Density-matrix bounds for the peroxynitrite ion (OONO⁻) as the O1–O2 bond stretches, (8e, 7o)

The model geometry is planar Cs, with these bond lengths in Å: O1–O2 1.35; N–O2 1.33; N–O3 1.21. Angles: O1–O2–N 118°, O3–N–O2 116°. Dihedral: O1–O2–N–O3 0°. From there O1–O2 is set to r = 1.35, 1.6, 2, 2.3, 2.7 and 3.4 Å, the pieces moving rigidly. At each point H is the Coulomb Hamiltonian of 8 electrons in the 7 natural orbitals of a ¹A′ CASSCF/cc-pVDZ solution, with 12 inner orbitals (11 a′, 1 a″) kept full. This finite model is defined by its integrals in double precision, and its lower bounds say nothing about the continuum.

Orbitals at 1.35 Å (Cs labels; main atomic weights):
1 (a″): π(N–O); N 2p 49%, O3 2p 29%
2 (a′): σ(O1–O2, N–O2); O2 2p 55%, O1 2p 16%
3 (a′): σ(O1–O2, N–O2); O2 2p 49%, O1 2p 26%
4 (a″): nonbonding π; O2 2p 57%, O3 2p 41%
5 (a″): π*(N–O); N 2p 49%, O3 2p 27%
6 (a′): σ*(O1–O2, N–O2); O1 2p 25%, N 2p 25%, O2 2p 18%
7 (a′): σ*(O1–O2, N–O2); O2 2p 38%, O1 2p 29%

E(r) is H's lowest singlet eigenvalue, in millihartree (mEh) from −278.817 hartree. The correlation energy will mean its depth below the restricted Hartree–Fock solution of H that is reached from Φ, the closed-shell determinant of these orbitals with most weight in that state. How do the lower bounds hold up along this path, and do MP2 or coupled cluster fall below them?

Energy bounds are rounded outwards (lower ones down, upper ones up), and MP2, CCSD and CCSD(T) energies towards E. The bounds' gaps, and the percentages that follow, come from the printed numbers.

⟨H⟩ is linear in the one- and two-electron density matrices (the moments), so its minimum under conditions that every state obeys is a lower bound, here certified in interval arithmetic. The minimizing moments are called the optimum. With annihilators a, occupations n = a†a and their total N, ⟨B†B⟩ ≥ 0 for any linear combination B of monomials aa (D), a†a† (Q) or a†a (G). For aaa (T1) or a†aa (T2), the three-electron terms cancel in ⟨B†B + BB†⟩ ≥ 0. The moments are spin-invariant, and obey the sum rules ⟨X(N − 8)⟩ = ⟨XS_z⟩ = 0 for X = 1 or a†a.

Full CI gives the trial state Ψ (¹A′), which is numerically exact, so the gaps below are the lower bounds' own slack.
r | natural occupations | weight of Φ | correlation energy | E ≤
1.35 Å | 1.97 1.96 1.96 1.94 0.09 0.04 0.04 | 0.92 | 136 | −139.702
1.6 Å | 1.97 1.96 1.94 1.93 0.09 0.07 0.04 | 0.91 | 147 | −142.774
2 Å | 1.97 1.96 1.93 1.92 0.09 0.08 0.04 | 0.90 | 148 | −106.870
2.3 Å | 1.97 1.96 1.95 1.94 0.09 0.05 0.04 | 0.92 | 138 | −80.622
2.7 Å | 1.98 1.97 1.96 1.94 0.08 0.04 0.03 | 0.93 | 129 | −59.324
3.4 Å | 1.98 1.98 1.96 1.94 0.08 0.04 0.02 | 0.93 | 125 | −44.694

Lower bounds, with each gap as a share of the correlation energy:
r | DQ | DQG | DQG+T1 | DQG+T1+T2
1.35 Å | −718 (425%) | −148.92 (6.8%) | −143.58 (2.9%) | −140.447 (0.55%)
1.6 Å | −806 (451%) | −153.52 (7.3%) | −147.45 (3.2%) | −143.675 (0.61%)
2 Å | −803 (470%) | −119.08 (8.3%) | −112.30 (3.7%) | −107.875 (0.68%)
2.3 Å | −745 (481%) | −91.02 (7.5%) | −85.47 (3.5%) | −81.519 (0.65%)
2.7 Å | −670 (473%) | −66.89 (5.9%) | −63.20 (3.0%) | −60.031 (0.55%)
3.4 Å | −612 (454%) | −51.10 (5.1%) | −48.34 (2.9%) | −45.324 (0.50%)
mean seconds | 0.1 | 0.2 | 0.5 | 2.8

Next is the DQG optimum, uncertified. An eigenvalue is the least value of a condition's mean square over B with coefficients of norm 1 (– if above −10⁻⁵).
r | DQG gap | largest difference from Ψ's occupations | T1 eigenvalue | T2 eigenvalue | gap closed by T1
1.35 Å | 9.218 | 0.0093 | −0.0074 | −0.0099 | 58%
1.6 Å | 10.746 | 0.010 | −0.0094 | −0.014 | 56%
2 Å | 12.21 | 0.016 | −0.015 | −0.026 | 56%
2.3 Å | 10.398 | 0.010 | −0.010 | −0.019 | 53%
2.7 Å | 7.566 | 0.0086 | −0.0047 | −0.0086 | 49%
3.4 Å | 6.406 | 0.0081 | −0.0040 | −0.0058 | 43%

At 1.35 Å, Ψ has the leading weights |2222000⟩ 0.921, |2220200⟩ 0.022, |2112011⟩ 0.010 (digits are occupations of that point's natural orbitals, in order). The DQG optimum violates T2, for example on orbitals 2, 3 [σ(O1–O2, N–O2)] and 6, 7 [σ*(O1–O2, N–O2)]. Take B₁ = a†₆↓a₆↑a₃↑ and B₂ = a†₇↓a₆↑a₂↑ (braces are anticommutators).
rounded mean of | Ψ | DQG
{B₁†, B₁} = n₃↑n₆↑(1−n₆↓) + (1−n₃↑)(1−n₆↑)n₆↓ = n₆↓ + n₃↑n₆↑ − n₃↑n₆↓ − n₆↑n₆↓ | 0.0116 | 0.0065
{B₂†, B₂} = n₂↑n₆↑(1−n₇↓) + (1−n₂↑)(1−n₆↑)n₇↓ | 0.0048 | −0.0005
{B₁†, B₂} = −[n₆↑ + (1−n₆↑)]a†₃↑a†₇↓a₆↓a₂↑ = −a†₃↑a†₇↓a₆↓a₂↑ | −0.0042 | −0.0047
The last column's −0.0005 for B₂ is already impossible, and the cross term makes it worse. For B = B₁ + 2B₂, ⟨B†B + BB†⟩ = 0.0065 − 4×0.0005 − 4×0.0047 = −0.0143, against 0.0140 in Ψ. Alone, this 2×2 block gives E ≥ −148.79, closing 1.4% of the gap.

That optimum also violates T1, for example on orbitals 3 [σ(O1–O2, N–O2)] and 6, 7 [σ*(O1–O2, N–O2)]. Take B₁ = a₇↑a₆↓a₆↑ and B₂ = a₇↑a₃↓a₃↑.
rounded mean of | Ψ | DQG
{B₁†, B₁} = n₆↑n₆↓n₇↑ + (1−n₆↑)(1−n₆↓)(1−n₇↑) = 1 − n₆↑ − n₆↓ − n₇↑ + n₆↑n₆↓ + n₆↑n₇↑ + n₆↓n₇↑ | 0.9563 | 0.9628
{B₂†, B₂} = n₃↑n₃↓n₇↑ + (1−n₃↑)(1−n₃↓)(1−n₇↑) | 0.0033 | −0.0001
{B₁†, B₂} = [n₇↑ + (1−n₇↑)]a†₆↑a†₆↓a₃↓a₃↑ = a†₆↑a†₆↓a₃↓a₃↑ | −0.0447 | −0.0509
The last column's −0.0001 for B₂ is already impossible, and the cross term makes it worse. For B = B₁ + 12B₂, ⟨B†B + BB†⟩ = 0.9628 − 144×0.0001 − 24×0.0509 = −0.2732, against 0.3587 in Ψ. Alone, this 2×2 block gives E ≥ −148.84, closing 0.9% of the gap.

At 2 Å, where the DQG gap is largest in mEh, Ψ has the leading weights |2222000⟩ 0.898, |2220020⟩ 0.029, |2202200⟩ 0.022. The DQG optimum violates T2, for example on orbitals 4 [σ(O1–O2)], 5 [π*(N–O)] and 6 [σ*(O1–O2)]. Take B₁ = a†₅↓a₆↓a₄↑ and B₂ = a†₅↑a₆↑a₄↑.
rounded mean of | Ψ | DQG
{B₁†, B₁} = n₄↑(1−n₅↓)n₆↓ + (1−n₄↑)n₅↓(1−n₆↓) = n₅↓ − n₄↑n₅↓ + n₄↑n₆↓ − n₅↓n₆↓ | 0.009 | 0.010
{B₂†, B₂} = n₄↑(1−n₅↑)n₆↑ + (1−n₄↑)n₅↑(1−n₆↑) | 0.002 | −0.001
{B₁†, B₂} = −[n₄↑ + (1−n₄↑)]a†₅↑a†₆↓a₆↑a₅↓ = −a†₅↑a†₆↓a₆↑a₅↓ | 0.002 | 0.009
The last column's −0.001 for B₂ is already impossible, and the cross term makes it worse. For B = B₁ − B₂, ⟨B†B + BB†⟩ = 0.010 − 0.001 − 2×0.009 = −0.009, against 0.007 in Ψ. Alone, this 2×2 block gives E ≥ −118.65, closing 3.5% of the gap.

That optimum also violates T1, for example on orbitals 1 [π(N–O)], 4 [σ(O1–O2)] and 6 [σ*(O1–O2)]. Take B₁ = a₄↓a₄↑a₁↑ and B₂ = a₆↓a₆↑a₁↑.
rounded mean of | Ψ | DQG
{B₁†, B₁} = n₁↑n₄↑n₄↓ + (1−n₁↑)(1−n₄↑)(1−n₄↓) = 1 − n₁↑ − n₄↑ − n₄↓ + n₁↑n₄↑ + n₁↑n₄↓ + n₄↑n₄↓ | 0.940 | 0.956
{B₂†, B₂} = n₁↑n₆↑n₆↓ + (1−n₁↑)(1−n₆↑)(1−n₆↓) | 0.044 | 0.031
{B₁†, B₂} = [n₁↑ + (1−n₁↑)]a†₄↑a†₄↓a₆↓a₆↑ = a†₄↑a†₄↓a₆↓a₆↑ | −0.173 | −0.187
In the last column the cross term's size exceeds the Cauchy–Schwarz limit √(0.956×0.031) = 0.172. For B = B₁ + 5B₂, ⟨B†B + BB†⟩ = 0.956 + 25×0.031 − 10×0.187 = −0.139, against 0.310 in Ψ. Alone, this 2×2 block gives E ≥ −119.03, closing 0.4% of the gap.

At 3.4 Å, Ψ has the leading weights |2222000⟩ 0.934, |2220200⟩ 0.019, |2211110⟩ 0.012. The DQG optimum violates T1, for example on orbitals 2 [O2 2p], 4 [mixed π] and 7 [outer O2 p]. For B = a₇↑a₄↓a₂↑, {B†, B} = n₂↑n₄↓n₇↑ + (1−n₂↑)(1−n₄↓)(1−n₇↑) = 1 − n₂↑ − n₄↓ − n₇↑ + n₂↑n₄↓ + n₂↑n₇↑ + n₄↓n₇↑ has the mean 0.0003 in Ψ, but −0.0018 in that optimum. Alone, this inequality, the better of two tried, gives E ≥ −50.92, closing 2.8% of the gap.

MP2, CCSD (iterated from the CISD amplitudes) and CCSD(T) are floating-point values for the same H, on the restricted Hartree–Fock solution that Φ relaxes to.
r | HOMO–LUMO gap (hartree) | MP2 | CCSD | CCSD(T)
1.35 Å | 0.67 | −117.3 | −136.1 | −138.89
1.6 Å | 0.67 | −117.6 | −138.4 | −141.71
2 Å | 0.66 | −85.6 | −101.2 | −105.51
2.3 Å | 0.67 | −67.2 | −75.6 | −79.46
2.7 Å | 0.68 | −50.0 | −55.6 | −58.37
3.4 Å | 0.67 | −36.2 | −41.4 | −43.79
All the values shown lie above the upper bounds, and so above E.

One point's lower bound and another's upper bound enclose E(3.4 Å) − E(1.6 Å), which the trial energies put at 98.08.
conditions | at least | at most | width over that
DQG | −51.10 − (−142.774) = 91.674 | −44.694 − (−153.52) = 108.826 | 17%
DQG+T1 | −48.34 − (−142.774) = 94.434 | −44.694 − (−147.45) = 102.756 | 8.5%
DQG+T1+T2 | −45.324 − (−142.774) = 97.45 | −44.694 − (−143.675) = 98.981 | 1.6%
DQG+T1+T2 proves that 1.6 Å is the lowest of these points in this orbital space, whereas DQG+T1 cannot rule out 1.35 Å. That order need not hold for the real molecule.